Energy bounds for the spin-½ XX–Heisenberg chain with bonds from the substitution A → AAB, B → ABA

An infinite chain has spins Sₙ of length ½ (ħ = 1). A bond of type A adds SˣₙSˣₙ₊₁ + SʸₙSʸₙ₊₁ to H, and one of type B adds 0.25 Sₙ·Sₙ₊₁. The letters are those of the infinite word that A → AAB, B → ABA generates. Bound the ground-state energy per site, e.

Bounds are rounded outwards (lower ones down, upper ones up). Gaps come from the printed bounds.

The word begins AABAABABAAABAABABAAABABA. The letter counts transform by [[2, 2], [1, 1]], with leading eigenvalue 3, so A and B have frequencies 2/3 and 1/3. Counting longer words in the substituted ones gives theirs likewise. Share each term equally among the windows of three spins that hold it. H is the sum of the windows' operators, so e is at least the mean of their lowest levels.

bonds | frequency | operator | lowest level
AA | 1/3 | 0.5 (Sˣ₁Sˣ₂ + Sʸ₁Sʸ₂) + 0.5 (Sˣ₂Sˣ₃ + Sʸ₂Sʸ₃) | −√2/4 ≈ −0.3536
AB | 1/3 | 0.5 (Sˣ₁Sˣ₂ + Sʸ₁Sʸ₂) + 0.125 S₂·S₃ | −0.2616
BA | 1/3 | 0.125 S₁·S₂ + 0.5 (Sˣ₂Sˣ₃ + Sʸ₂Sʸ₃) | −0.2616

So e ≥ −0.2923.

On four spins equal shares give −0.3006. Shares may depend on the word, if they still add up along the chain. These optimized and rounded ones do better:

bonds | frequency | operator | lowest level
AAA | 1/9 | 0.3 (Sˣ₁Sˣ₂ + Sʸ₁Sʸ₂) + 0.4 (Sˣ₂Sˣ₃ + Sʸ₂Sʸ₃) + 0.3 (Sˣ₃Sˣ₄ + Sʸ₃Sʸ₄) | −√13/10 ≈ −0.3606
AAB | 2/9 | 0.3 (Sˣ₁Sˣ₂ + Sʸ₁Sʸ₂) + 0.7 (Sˣ₂Sˣ₃ + Sʸ₂Sʸ₃) + 0.15 S₃·S₄ | −0.4292
ABA | 1/3 | 0 | 0
BAA | 2/9 | 0.1 S₁·S₂ + 0.7 (Sˣ₂Sˣ₃ + Sʸ₂Sʸ₃) + 0.3 (Sˣ₃Sˣ₄ + Sʸ₃Sʸ₄) | −0.4103
BAB | 1/9 | 0.1 S₁·S₂ + Sˣ₂Sˣ₃ + Sʸ₂Sʸ₃ + 0.15 S₃·S₄ | −0.5232

So e ≥ −0.2848.

On five spins equal shares give −0.2821. These optimized and rounded ones do better:

bonds | frequency | operator | lowest level
AAAB | 1/9 | 0.28 (Sˣ₁Sˣ₂ + Sʸ₁Sʸ₂) + 0.46 (Sˣ₂Sˣ₃ + Sʸ₂Sʸ₃) + 0.64 (Sˣ₃Sˣ₄ + Sʸ₃Sʸ₄) + 0.11 S₄·S₅ | −0.5255
AABA | 2/9 | 0.04 (Sˣ₁Sˣ₂ + Sʸ₁Sʸ₂) + 0.06 (Sˣ₂Sˣ₃ + Sʸ₂Sʸ₃) + 0.02 S₃·S₄ + 0.02 (Sˣ₄Sˣ₅ + Sʸ₄Sʸ₅) | −0.0496
ABAA | 2/9 | 0.02 (Sˣ₁Sˣ₂ + Sʸ₁Sʸ₂) + 0.02 S₂·S₃ + 0.06 (Sˣ₃Sˣ₄ + Sʸ₃Sʸ₄) + 0.04 (Sˣ₄Sˣ₅ + Sʸ₄Sʸ₅) | −0.0496
ABAB | 1/9 | 0.02 (Sˣ₁Sˣ₂ + Sʸ₁Sʸ₂) + 0.06 S₂·S₃ + 0.48 (Sˣ₃Sˣ₄ + Sʸ₃Sʸ₄) + 0.07 S₄·S₅ | −0.2579
BAAA | 1/9 | 0.1 S₁·S₂ + 0.64 (Sˣ₂Sˣ₃ + Sʸ₂Sʸ₃) + 0.46 (Sˣ₃Sˣ₄ + Sʸ₃Sʸ₄) + 0.28 (Sˣ₄Sˣ₅ + Sʸ₄Sʸ₅) | −0.5235
BAAB | 1/9 | 0.1 S₁·S₂ + 0.88 (Sˣ₂Sˣ₃ + Sʸ₂Sʸ₃) + 0.88 (Sˣ₃Sˣ₄ + Sʸ₃Sʸ₄) + 0.11 S₄·S₅ | −0.6951
BABA | 1/9 | 0.06 S₁·S₂ + 0.48 (Sˣ₂Sˣ₃ + Sʸ₂Sʸ₃) + 0.06 S₃·S₄ + 0.02 (Sˣ₄Sˣ₅ + Sʸ₄Sʸ₅) | −0.2564

So e ≥ −0.2730.

From above, cut the chain into blocks in symmetrized ground states, so that cut bonds average to zero. For example, open blocks have ground energies −0.500 for A, −0.188 for B, −1.118 for AAA, −0.841 for AAB, −1.011 for ABA and −0.601 for BAB. Optimized cuts give e ≤ −0.229 for blocks of up to 2 spins, −0.2583 for 4, −0.2632 for 6, −0.2637 for 8, −0.2645 for 10, −0.2647 for 12 and −0.2649 for 14. With up to six, the main blocks are ABAAA (30% of the spins), AABAA (22%) and AABA (18%). After 6 substitutions A and B become blocks of 729 and 729 spins that tile the chain with the frequencies of A and B. On them, matrix-product states of bond dimension 16 have energies of at most −193.70 and −194.01, so the mean energy over the mean length gives e ≤ −0.2658.

In the optimized lower bounds below, each window may pass to the next any operator on their common spins, which can beat the shares printed above. A gap is the distance to −0.2658, as a fraction of |e| ≈ 0.2658.

spins | words | equal shares | gap | optimized | gap | time
3 | 3 | −0.2923 | 10% | −0.2923 | 10% | 0.1 s
4 | 5 | −0.3006 | 13% | −0.2844 | 7.0% | 0.2 s
5 | 7 | −0.2821 | 6.1% | −0.2726 | 2.6% | 0.6 s
6 | 9 | −0.2843 | 7.0% | −0.2723 | 2.4% | 1 s
7 | 11 | −0.278 | 4.6% | −0.2675 | 0.64% | 22 s

Hence −0.2675 ≤ e ≤ −0.2658. The lower bound comes from the optimized windows of seven spins in this table, by a separate certificate that is not printed.